Seven quantum particles joined as a network of 11 bonds: bounds from springs

Seven distinguishable particles of mass 1 move in the three-dimensional continuum at zero total momentum. They are bonded along 15, 16, 17, 24, 26, 27, 34, 35, 37, 47, 56, and H = Σpᵢ²/2mᵢ + Σ_bonds v(r), with ħ = 1. Bound the ground-state energy E for v = −1/√r and v = r³.

Bounds are rounded outwards (lower ones down, upper ones up), and the constants in their formulas in the safe direction. Percentages come from the printed numbers.

If the kinetic energy is at least Σap², with each p conjugate to its bond, then E is at least the sum of the lowest levels e(a) of ap² + v. The naive split divides each particle's 1/2m equally among its bonds. Any springs kr²/2 on the bonds give a split that wastes nothing: if their ground state has ⟨r²⟩ = (3/2)D on a bond, then a = kD²/2 and p = Σₗ⟨rₗ·r⟩pₗ/⟨r²⟩ (optimized Hall–Post). In the tables D, a and e are rounded down in turn, and sums count each bond of a row. For k = 1 the normal modes' z = ω² solve (z² − 6z + 7)(z² − 7z + 11)(z² − 9z + 19) = 0, and are 1.59, 2.38, 3.38, 4.41, 4.62, 5.62, so Σω = ΣD ≈ 11.26.
bonds | naive a | D | a
15, 16 | 1/6 + 1/6 = 1/3 | 1.023033 | 0.523298
17 | 1/6 + 1/8 = 7/24 | 1.031957 | 0.532467
24, 34 | 1/6 + 1/6 = 1/3 | 1.033909 | 0.534483
26, 35 | 1/6 + 1/6 = 1/3 | 1.078606 | 0.581695
27, 37 | 1/6 + 1/8 = 7/24 | 0.982108 | 0.482268
47 | 1/6 + 1/8 = 7/24 | 0.962967 | 0.463652
56 | 1/6 + 1/6 = 1/3 | 1.031618 | 0.532117

For v = −1/√r, scaling gives e(a) ≥ −0.438042/a^(1/3). The best springs obey k ∝ 1/D^(5/4), solved by iteration (0.06 s) and rounded.
bond | naive e | e at k = 1 | tuned k | D | a | e
15 (×2) | −0.6318 | −0.54359 | 0.88 | 1.09614 | 0.52867 | −0.54174
17 | −0.6606 | −0.54045 | 0.87 | 1.09925 | 0.52563 | −0.54278
24 (×2) | −0.6318 | −0.53977 | 0.89 | 1.08603 | 0.52486 | −0.54305
26 (×2) | −0.6318 | −0.52475 | 0.8 | 1.17961 | 0.55659 | −0.53253
27 (×2) | −0.6606 | −0.55859 | 0.96 | 1.02013 | 0.49951 | −0.55208
47 | −0.6606 | −0.56596 | 1 | 0.98615 | 0.48624 | −0.55706
56 | −0.6318 | −0.54057 | 0.86 | 1.11381 | 0.53344 | −0.54012
Summing over bonds gives E ≥ −7.0650 (naive), −5.98038 (k = 1) and −5.97876 (tuned k). Parabolas α + 0.0425 kr²/2 that touch v lie above it, so envelope theory gives Σα + (3/2)Σω ≤ −8.2017 + 15.9132 × √0.0425, and E ≤ −4.9211. A Gaussian with variances sD has ⟨H⟩ ≤ 3.9783/s − 9.2681/s^(1/4), so E ≤ −5.8049 at s = 2.06. Write it as exp(−ρ²/4s). Any function of this hyperradius ρ sees at most −0.88407∇² − 18.752/√ρ in 18 dimensions, the operator that reproduces those terms, so E ≤ −5.8366.
Thus −5.97876 ≤ E ≤ −5.8366. Relative to the best upper bound, the three splits fall short by 21%, 2.5% and 2.4%, and the envelope misses by 16%. Tuning the springs closes 1% of the gap left at k = 1.

For v = r³, scaling gives e(a) ≥ 3.45056 a^(3/5). The best springs obey k ∝ √D, solved by iteration (0.06 s) and rounded.
bond | naive e | e at k = 1 | tuned k | D | a | e
15 (×2) | 1.784 | 2.33958 | 0.98 | 1.032796 | 0.522667 | 2.33789
17 | 1.647 | 2.36409 | 0.98 | 1.043594 | 0.533653 | 2.36725
24 (×2) | 1.784 | 2.36946 | 0.98 | 1.047172 | 0.537318 | 2.37699
26 (×2) | 1.784 | 2.49291 | 1 | 1.083749 | 0.587255 | 2.50718
27 (×2) | 1.647 | 2.22773 | 0.96 | 0.998119 | 0.478195 | 2.21642
47 | 1.647 | 2.17572 | 0.95 | 0.981759 | 0.457829 | 2.15929
56 | 1.784 | 2.36316 | 0.98 | 1.040634 | 0.530630 | 2.35919
Summing over bonds gives E ≥ 19.076 (naive), 25.76233 (k = 1) and 25.76269 (tuned k). Parabolas α + 2.93 kr²/2 that touch v lie below it, so envelope theory gives Σα + (3/2)Σω ≥ −4.786 + 16.703 × √2.93, and E ≥ 23.804. A Gaussian with variances sD has ⟨H⟩ ≤ 4.1760/s + 74.003 s^(3/2), so E ≤ 25.849 at s = 0.269. Functions of its hyperradius see at most −0.92800∇² + 0.93087 ρ³ in 18 dimensions, so E ≤ 25.828.
Thus 25.76269 ≤ E ≤ 25.828. Relative to the best upper bound, the three splits fall short by 26%, 0.25% and 0.25%, and the envelope misses by 7.8%. Tuning the springs closes under 1% of the gap left at k = 1.